Bounds from concavity in the Hubbard model on a two-dimensional net with triangles, pentagons and four sites per cell at n = 11/8

Spin-½ electrons move on an infinite two-dimensional lattice with sites A, B, C and D in each cell. Each cell's bonds, with the far end's cell offset in brackets, are of four types:
  α: A–C, C–A(1,0)
  β: B–D, B–D(1,0)
  γ: C–D, C–B(1,1)
  δ: C–C(1,0)
Coordination numbers are 2 for A, 3 for B and D, and 6 for C.

  H = −Σ_bonds t T_ij + Σ_sites U d_i,

with T_ij = Σ_σ (c†_iσ c_jσ + h.c.), n_i = n_i↑ + n_i↓ and d_i = n_i↑ n_i↓. Here t = 1 and U = 8. There are n = 11/8 electrons per site, or 11/2 per cell, and e is the ground-state energy per site. What do energy bounds at other values of U prove about w = ⟨∂H/∂U⟩ per site, in any ground state at U = 8?

Bounds on e and w are rounded outwards (lower ones down, upper ones up). Gaps come from the printed numbers.

Here w = 0.25⟨d_i on A⟩ + 0.5⟨d_i on B and D⟩ + 0.25⟨d_i on C⟩, averaged over equivalent terms. The ground state at U = 8 is a trial state at any other U, so e(U) ≤ e(8) + (U − 8)w. A lower bound at a larger U therefore limits w from below, and one at a smaller U from above.

Lower bounds come from Anderson's argument. In a symmetry-averaged state equivalent terms have equal means, so one cell of H − μ Σ n_i has the same mean as any cluster operator h with the same total coefficient for each type of term. That mean is at least the lowest level of h over all particle numbers, or the sum of these if several clusters share h. The equivalent sites are B ~ D. The coefficients are optimized on the sites C00 D00 A10 C10 (I) and B00 B10 C10 D10 (II), and then on B00 C00 A10 C10 D10 A20 C20 B21, there with T_ij and S_i·S_j allowed on further pairs (S_i the spin at i), in 21 s a point. Sites are named by position, so B10 is site B of cell (1,0). Upper bounds are from mean-field states or strips in matrix-product states of bond dimension up to 64. The gap between the two is given relative to the energy that the upper bound gains over uncorrelated sites, filled at random so as to minimize just the on-site terms.

At U = 8, with sites numbered from 1 as listed, the coefficients on four sites, at μ = 8.27, round to
  h on I = −1.17 T_13 − 0.83 T_34 − 0.82 T_12 − T_14 + 8 d_3 + 2.5 d_2 + 4.84 d_1 + 1.09 d_4 − 8.27 n_3 − 2.93 n_2 − 5.03 n_1 − 1.63 n_4.
  h on II = −2(T_14 + T_24)/2 − 1.18 T_34 + 3.95(d_1 + d_2)/2 + 9.55 d_4 + 2.07 d_3 − 3.58(n_1 + n_2)/2 − 10.03 n_4 − 1.61 n_3.
With 0, 1, 2, … electrons the lowest levels are about 0.00, −8.83, −14.89, −18.02, −20.12, −20.912, −20.915, −20.52, −19.29 on I; 0.00, −10.42, −14.19, −15.85, −17.37, −17.724, −17.720, −16.67, −14.87 on II. The proved minima give e ≥ [−20.9151 − 17.7236 + 8.27 × 5.5]/4 ≥ 1.711. A separate certificate, not shown, has less rounded coefficients, and its own minima over all particle numbers give 1.712.

At U = 16, the coefficients on four sites, at μ = 15.84, round to
  h on I = −1.26 T_13 − 0.74 T_34 − 0.96 T_12 − T_14 + 16 d_3 + 5.63 d_2 + 10.07 d_1 + 2.19 d_4 − 15.84 n_3 − 5.86 n_2 − 9.94 n_1 − 2.54 n_4.
  h on II = −2(T_14 + T_24)/2 − 1.04 T_34 + 9.28(d_1 + d_2)/2 + 17.09 d_4 + 3.74 d_3 − 8.79(n_1 + n_2)/2 − 17.03 n_4 − 3.36 n_3.
The levels are about 0.00, −16.17, −26.71, −32.62, −35.68, −36.785, −36.787, −36.19, −34.47 on I; 0.00, −17.26, −22.68, −26.86, −30.31, −31.072, −31.071, −30.19, −28.25 on II. The proved minima give e ≥ [−36.7868 − 31.0718 + 15.84 × 5.5]/4 ≥ 4.815.

The table's other lower bounds, including all those on 8 sites, come from separate certificates that are not shown. Unless stated otherwise, what follows uses the better lower bound in each row.
U | lower bound, 4 sites | lower bound, 8 sites | upper bound | uncorrelated sites | gap
0 | −1.685 | −1.591 | – | – | –
2 | −0.768 | −0.641 | – | – | –
4 | 0.091 | 0.240 | 0.540 | 1.500 | 31%
6 | 0.912 | 1.065 | – | – | –
8 | 1.712 | 1.861 | 2.157 | 3.000 | 35%
12 | 3.277 | 3.413 | – | – | –
16 | 4.815 | 4.940 | 5.223 | 6.000 | 36%
24 | 7.859 | 7.969 | – | – | –
32 | 10.883 | 10.984 | – | – | –

The chords from U = 8 are:
  to 0: w ≤ (2.157 + 1.591)/8 ≤ 0.469
  to 2: w ≤ (2.157 + 0.641)/6 ≤ 0.467
  to 4: w ≤ (2.157 − 0.240)/4 ≤ 0.480
  to 6: w ≤ (2.157 − 1.065)/2 ≤ 0.546
  to 12: w ≥ (3.413 − 2.157)/4 ≥ 0.314
  to 16: w ≥ (4.940 − 2.157)/8 ≥ 0.347
  to 24: w ≥ (7.969 − 2.157)/16 ≥ 0.363
  to 32: w ≥ (10.984 − 2.157)/24 ≥ 0.367
So 0.367 ≤ w ≤ 0.467, from U = 32 and 2. The trial state has 0.391 (uncertified). With four sites the range is 0.363 to 0.481. The short chord to 12 is not the best, and over so small a step the gap 0.296 amounts to 0.074 in w.

At U = 4 the best chords go to 32 and 0: w ≥ (10.984 − 0.540)/28 ≥ 0.373 and w ≤ (0.540 + 1.591)/4 ≤ 0.533, against 0.462 in the trial state.
At U = 16 the best chords go to 32 and 4: w ≥ (10.984 − 5.223)/16 ≥ 0.360 and w ≤ (5.223 − 0.240)/12 ≤ 0.416, against 0.379 in the trial state.
These two ranges overlap, so they do not prove that w changes at all. Concavity also fills in the table: e(10) is at least the average of 1.861 and 3.413, so at least 2.637, and at most 2.157 + 2 × (0.467) ≤ 3.091.